A spin-8 Bose gas with collision energies 6, 3, 3, 1, 5, 4, 2, 0, 6: bounds for all particle numbers

N bosons of spin f = 8 share one spatial mode, so each has 17 states. With n_F the number of pairs of total spin F = 0, 2, 4, 6, 8, 10, 12, 14, 16,
H = 6 n₀ + 3 n₂ + 3 n₄ + n₆ + 5 n₈ + 4 n₁₀ + 2 n₁₂ + 6 n₁₆.
Bound the ground-state energy E_N for every N, and the energy per pair e = lim 2E_N/N².

Bounds are rounded outwards (lower ones down, upper ones up), and the certificate's constant and x_F terms down. Gaps and percentages come from the printed numbers, and pair fractions are rounded to sum to 1.

The energy per pair is linear in the fractions x_F of pairs with each F, and any condensate bounds it from above. In one Zeeman state the x_F are squared Clebsch–Gordan coefficients, and the energies are about 6 for |8⟩, 3.097 for |7⟩, 3.100 for |6⟩, 3.546 for |5⟩, 3.890 for |4⟩, 3.278 for |3⟩, 3.387 for |2⟩, 3.396 for |1⟩ and 3.573 for |0⟩. The lowest has x = (0, 0, 0, 0, 0, 0, 0, 15/31, 16/31). Among all superpositions of two Zeeman states, the following have the two lowest interior minima. The state √p |6⟩ + √(1 − p) |−1⟩ has at most 3.1000 p² + 3.3956 (1 − p)² + 3.1376 p(1 − p), which is at most 2.402 at p = 0.544. The state √p |8⟩ + √(1 − p) |3⟩ has at most 6 p² + 3.2780 (1 − p)² + 2.0532 p(1 − p), which is at most 2.577 at p = 0.312. Varying all 17 amplitudes gives e ≤ 2.260, with x ≈ (0, 0.04382, 0.00062, 0.23547, 0.00030, 0.16195, 0.18113, 0.23022, 0.14649).

For k = 1, …, 16, the rank-k multipole's square, N + 2 Σ R_k(F) n_F with the 6j symbol R_k(F) = 17{8 8 F; 8 8 k}, isn't negative. So G_k = Σ R_k(F) x_F ≥ −1/(N − 1), which tends to 0. Minimizing over the x_F under such conditions bounds e from below. Start from e ≥ 0 at x₁₄ = 1, and each time impose the violated one that gains most. Only the closest runners-up are named, and bounds come from the unrounded minima.
1. G₄ = (8892 x₀ + 5421 x₂ − 217 x₄ − 3759 x₆ − 2466 x₈ + 1885 x₁₀ + 3081 x₁₂ − 2535 x₁₄ + 2704 x₁₆)/8892 is −0.285 there. Imposing G₄ ≥ 0 gives e ≥ 0.902, at x₁₂ = 65/144 and x₁₄ = 79/144. In its place, G₃ (which was −0.46) would give 0.709 and G₂ (which was −0.18) would give 0.423.
2. G₃ = (−1596 x₀ − 1211 x₂ − 469 x₄ + 301 x₆ + 714 x₈ + 505 x₁₀ − 231 x₁₂ − 735 x₁₄ + 784 x₁₆)/1596 is −0.318 there. Imposing G₃ ≥ 0 gives e ≥ 1.538, at x₆ ≈ 0.443, x₁₂ ≈ 0.548 and x₁₄ ≈ 0.009. In its place, G₂ (which was −0.32) would give 0.938.
3. G₆ = (136344 x₀ + 33787 x₂ − 57638 x₄ − 14231 x₆ + 48156 x₈ − 12701 x₁₀ − 29146 x₁₂ + 47489 x₁₄ + 10816 x₁₆)/136344 is −0.160 there. Imposing G₆ ≥ 0 gives e ≥ 2.055, at x₆ ≈ 0.165, x₁₀ ≈ 0.378, x₁₂ ≈ 0.190 and x₁₄ ≈ 0.267. In its place, G₁ (which was −0.26) would give 1.925.
4. G₂ = (2280 x₀ + 1999 x₂ + 1390 x₄ + 565 x₆ − 300 x₈ − 965 x₁₀ − 1126 x₁₂ − 415 x₁₄ + 1600 x₁₆)/2280 is −0.26 there. Imposing G₂ ≥ 0 gives e ≥ 2.114, at x₆ ≈ 0.252, x₁₀ ≈ 0.014, x₁₂ ≈ 0.311, x₁₄ ≈ 0.226 and x₁₆ ≈ 0.197. In its place, G₉ (which was −0.054) would give 2.081.
5. G₇ = (−511290 x₀ − 27807 x₂ + 214705 x₄ − 106035 x₆ − 79875 x₈ + 162565 x₁₀ − 159159 x₁₂ + 200265 x₁₄ + 16900 x₁₆)/511290 is −0.050 there. Imposing G₇ ≥ 0 gives e ≥ 2.165, at x₂ ≈ 0.0572, x₆ ≈ 0.2843, x₁₀ ≈ 0.1550, x₁₂ ≈ 0.2044, x₁₄ ≈ 0.1855 and x₁₆ ≈ 0.1136. In its place, G₁₃ (which was −0.039) would give 2.162.
6. G₁₂ ≈ x₀ − 0.4939 x₂ + 0.3465 x₄ − 0.2138 x₆ − 0.008 x₈ + 0.343 x₁₀ + 0.0961 x₁₂ + 0.0055 x₁₄ + 4×10⁻⁵ x₁₆ is −0.0152 there. Imposing G₁₂ ≥ 0 gives e ≥ 2.189, at x₂ ≈ 0.022, x₄ ≈ 0.015, x₆ ≈ 0.247, x₁₀ ≈ 0.100, x₁₂ ≈ 0.242, x₁₄ ≈ 0.216 and x₁₆ ≈ 0.158. In its place, G₁ (which was −0.090) would give 2.177.
7. G₁₃ ≈ −x₀ + 0.3969 x₂ − 0.095 x₄ − 0.202 x₆ + 0.354 x₈ + 0.202 x₁₀ + 0.0282 x₁₂ + 0.001 x₁₄ + 5×10⁻⁶ x₁₆ is −0.015 there. Imposing G₁₃ ≥ 0 gives e ≥ 2.193, at x₀ ≈ 0.011, x₂ ≈ 0.068, x₄ ≈ 0.002, x₆ ≈ 0.312, x₁₀ ≈ 0.209, x₁₂ ≈ 0.168, x₁₄ ≈ 0.158 and x₁₆ ≈ 0.072.
8. G₁ = (−72 x₀ − 69 x₂ − 62 x₄ − 51 x₆ − 36 x₈ − 17 x₁₀ + 6 x₁₂ + 33 x₁₄ + 64 x₁₆)/72 is −0.198 there. Imposing G₁ ≥ 0 gives e ≥ 2.219, at x₂ ≈ 0.038, x₄ ≈ 0.006, x₆ ≈ 0.245, x₁₀ ≈ 0.142, x₁₂ ≈ 0.200, x₁₄ ≈ 0.223 and x₁₆ ≈ 0.146. In its place, G₉ (which was −0.050) would give 2.205.
All 16 now hold. As Σ x_F = 1,
6 x₀ + 3 x₂ + 3 x₄ + x₆ + 5 x₈ + 4 x₁₀ + 2 x₁₂ + 6 x₁₆ ≥ 2.2191 + 2.517 G₄ + 2.735 G₃ + 2.06 G₂ + 2.416 G₁₂ + 2.399 G₁₃ + 0.2545 G₁ + 2.1764 x₀ + 1.8237 x₈,
so for every N, 2.2191 N(N − 1) − 12.3815 N ≤ 2E_N ≤ 2.260 N(N − 1). This certificate is rounded.

Unrounded, the best condensate has, for k ≤ 8, G₁ ≈ 0.0031, G₂ ≈ 5.5×10⁻⁶, G₃ ≈ 0.0021, G₄ ≈ 0.0031, G₅ ≈ 0.10, G₆ ≈ 0.024, G₇ ≈ 0.039, G₈ ≈ 0.15. With its energy rounded up to 2.260, the excess of 0.0409 over 2.2191 comes from the certificate's terms (multiplier times value in the unrounded state), led by 2.399·0.00794 for G₁₃ (47%), 2.517·0.00308 for G₄ (19%), 2.416·0.00246 for G₁₂ (15%) and 2.735·0.00208 for G₃ (14%). The other 5% is rounding and smaller terms.

Any q of the bosons have at least the q-particle ground energy, so that energy per pair also bounds e. It can be taken for the plain H, or after subtracting the best multiples of the G_k.
q | levels | e ≥, plain | e ≥, with G_k | gap | time
2 | 9 | 0.000 | 2.219 | 4.7% | 2 ms
3 | 41 | 0.921 | 2.219 | 4.7% | 0.3 s
4 | 177 | 1.327 | 2.219 | 4.7% | 1 s
Gaps are shares of 478/153 − 2.260, the gain over the mean pair energy. So 2.219 ≤ e ≤ 2.260. With the energy capped at that upper bound, the linear program proves that the optimal condensate has x₀ ≤ 0.006 and a spin per boson, √(72 G₁), of at most 2.52.

At finite N, the bounds on E_N are:
N | ≥ (same certificate) | ≥ (linear program at this N) | ≤ (diagonalization) | ≤ (condensate)
4 | −11.5 | 1.1 | 8.0 | 13.6
5 | −8.8 | 4.9 | 15.3 | 22.6
6 | −3.9 | 10.5 | 24.8 | 33.9
8 | 12.6 | 26.4 | 51.4 | 63.3